Cluster expansion of a lattice gas on the chain: how to share the energy among clusters

The infinite chain has a site at every integer x, and R is the distance between two sites. Each site has an occupation n = 0 or 1, and H = Σ V nᵢnⱼ + Σ W nᵢnⱼnₖ + Σ Y nᵢnⱼnₖnₗ − Σ μ nᵢ, counting each pair once, with couplings labelled by symmetry class. W₁ acts on every image of the straight row 0, 1, 2 (1 per site). W₂ acts on every image of the straight row 0, 1, 3 (2 per site). W₃ acts on every image of the straight row −3, 0, 1 (2 per site). Y acts on every image of the straight row −1, 0, 1, 2 (1 per site).

class | R² | example | pairs per site
1 | 1 | 0 to 1 | 1
3 | 9 | 0 to 3 | 1

Bound the ground-state energy per site, E₀, for (V₁, V₃, W₁, W₂, W₃, Y, μ) = (5, 1, 1, 1, 1, −1, 12), (4, −1, −1, 1, 1, 1, 12) and (5, −1, −1, 1, 1, 1, 19).

Lower bounds given as decimals are rounded down. Gaps come from the printed bounds.

With spatial averages θ = ⟨n⟩, P = ⟨nᵢnⱼ⟩, T = ⟨nᵢnⱼnₖ⟩ and U = ⟨nᵢnⱼnₖnₗ⟩, the energy per site is E = V₁P₁ + V₃P₃ + W₁T₁ + 2W₂T₂ + 2W₃T₃ + YU − μθ. If a cluster's energy ε averages to E over its symmetry images, then E₀ ≥ min ε. Equal shares divide each coefficient by the number of such terms in the cluster. Optimized shares, from a linear program, move weight between terms that are congruent under the lattice's symmetries. Consistent marginals also allow differences of congruent products that are not in H, which average to zero too. Every bound is checked exactly on all states. The clusters need not be nested, and a site's letter also stands for its value.

sites | cluster | terms in θ, P₁, P₃, T₁, T₂, T₃, U | states up to symmetry
5 | a at −1, b at 0, c at 1, d at 2, e at 3 | 5, 4, 2, 3, 4, 2, 2 | 20
7 | a at −2, b at −1, c at 0, d at 1, e at 2, f at 3, g at 4 | 7, 6, 4, 5, 8, 6, 4 | 72
8 | a at −3, b at −2, c at −1, d at 0, e at 1, f at 2, g at 3, k at 4 | 8, 7, 5, 6, 10, 8, 5 | 136
11 | a at −4, b at −3, c at −2, d at −1, e at 0, f at 1, g at 2, k at 3, l at 4, m at 5, o at 6 | 11, 10, 8, 9, 16, 14, 8 | 1056

The 5-site cluster can be checked by hand. The table below lists its states up to symmetry, with their sums of the terms in θ, P₁, P₃, T₁, T₂, T₃, U, and their energies.
For (5, 1, 1, 1, 1, −1, 12), equal shares for (θ, P₁, P₃, T₁, T₂, T₃, U) are (−12/5, 5/4, 1/2, 1/3, 1/2, 1, −1/2), which gives ε₁ ≥ −36/5. Adding (3/5)(a + e) − (3/5)(b + d), which averages to 0, gives ε₁′ ≥ −6.
For (4, −1, −1, 1, 1, 1, 12), equal shares are (−12/5, 1, −1/2, −1/3, 1/2, 1, 1/2), which gives ε₂ ≥ −36/5. Better shares, whose longer fractions are not listed, reach −46/7.
For (5, −1, −1, 1, 1, 1, 19), equal shares are (−19/5, 5/4, −1/2, −1/3, 1/2, 1, 1/2), which gives ε₃ ≥ −361/30. Adding (17/60)(a + e) − (17/60)(b + d) − (7/20)(abd + bde) + (7/20)(acd + bce), which averages to 0, gives ε₃′ ≥ −57/5.

abcde | sums of its terms | 60ε₁ | 60ε₁′ | 30ε₂ | 60ε₃ | 60ε₃′
00000 | 0, 0, 0, 0, 0, 0, 0 | 0 | 0 | 0 | 0 | 0
00001 | 1, 0, 0, 0, 0, 0, 0 | −144 | −108 | −72 | −228 | −211
00010 | 1, 0, 0, 0, 0, 0, 0 | −144 | −180 | −72 | −228 | −245
00011 | 2, 1, 0, 0, 0, 0, 0 | −213 | −213 | −114 | −381 | −381
00100 | 1, 0, 0, 0, 0, 0, 0 | −144 | −144 | −72 | −228 | −228
00101 | 2, 0, 0, 0, 0, 0, 0 | −288 | −252 | −144 | −456 | −439
00110 | 2, 1, 0, 0, 0, 0, 0 | −213 | −249 | −114 | −381 | −398
00111 | 3, 2, 0, 1, 0, 0, 0 | −262 | −262 | −166 | −554 | −554
01001 | 2, 0, 1, 0, 0, 0, 0 | −258 | −258 | −159 | −486 | −486
01010 | 2, 0, 0, 0, 0, 0, 0 | −288 | −360 | −144 | −456 | −490
01011 | 3, 1, 1, 0, 1, 0, 0 | −297 | −333 | −186 | −609 | −647
01101 | 3, 1, 1, 0, 1, 0, 0 | −297 | −297 | −186 | −609 | −588
01110 | 3, 2, 0, 1, 0, 0, 0 | −262 | −334 | −166 | −554 | −588
01111 | 4, 3, 1, 2, 2, 0, 1 | −251 | −287 | −188 | −667 | −684
10001 | 2, 0, 0, 0, 0, 0, 0 | −288 | −216 | −144 | −456 | −422
10011 | 3, 1, 1, 0, 0, 1, 0 | −267 | −231 | −171 | −579 | −562
10101 | 3, 0, 0, 0, 0, 0, 0 | −432 | −360 | −216 | −684 | −650
10111 | 4, 2, 1, 1, 1, 1, 0 | −286 | −250 | −208 | −722 | −684
11011 | 4, 2, 2, 0, 2, 2, 0 | −186 | −186 | −168 | −642 | −684
11111 | 5, 4, 2, 3, 4, 2, 2 | −120 | −120 | −150 | −660 | −660

For (5, 1, 1, 1, 1, −1, 12), take particles only where x ≡ 0 mod 2 (2-site cell). Its moments (θ, P₁, P₃, T₁, T₂, T₃, U) are (1/2, 0, 0, 0, 0, 0, 0), so E₀ ≤ −6. The table gives a lowest state of each cluster under equal shares, and its lower bounds. Gaps, in brackets, are relative to the ordering energy (a uniformly random configuration’s energy minus this one’s), −63/16 + 6 = 33/16. Consistent marginals gain nothing over optimized shares on these clusters.

sites | lowest state | equal | optimized
5 | 10101 | −36/5 (58%) | −6
7 | 1010101 | −48/7 (42%) | −6
8 | 10101011 | −447/70 (19%) | −6
11 | 10101010101 | −72/11 (26%) | −6

So E₀ = −6. On 5 sites equal shares pick 10101, which, averaged over the cluster's symmetries, gives ⟨b⟩ = 0 but ⟨a⟩ = 1, although these are congruent.

For (4, −1, −1, 1, 1, 1, 12), take vacancies only where x ≡ 0, 2 mod 7 (7-site cell). Its moments are (5/7, 3/7, 3/7, 2/7, 2/7, 1/7, 1/7), so E₀ ≤ −46/7. Gaps, in brackets, are relative to the ordering energy, −77/16 + 46/7 = 197/112. Consistent marginals gain nothing over optimized shares on these clusters.

sites | lowest state | equal | optimized
5 | 10101 | −36/5 (36%) | −46/7
7 | 1101011 | −152/21 (38%) | −46/7
8 | 11010111 | −605/84 (36%) | −46/7
11 | 11110101111 | −7.077 (29%) | −46/7

So E₀ = −46/7.

For (5, −1, −1, 1, 1, 1, 19), take vacancies only where x ≡ 0 mod 5 (5-site cell). Its moments are (4/5, 3/5, 3/5, 2/5, 2/5, 2/5, 1/5), so E₀ ≤ −57/5. Gaps, in brackets, are relative to the ordering energy, −129/16 + 57/5 = 267/80. Consistent marginals gain nothing over optimized shares on these clusters.

sites | lowest state | equal | optimized
5 | 10111 | −361/30 (19%) | −57/5
7 | 1110111 | −1262/105 (19%) | −57/5
8 | 11101111 | −12.154 (23%) | −57/5
11 | 11110101111 | −12.205 (24%) | −57/5

So E₀ = −57/5. On 5 sites equal shares pick 10111, which gives ⟨acd⟩ = 1/2 but ⟨abd⟩ = 0.

The linear programs for the two largest clusters took 0.08 s on 8 sites and 1 s on 11 sites.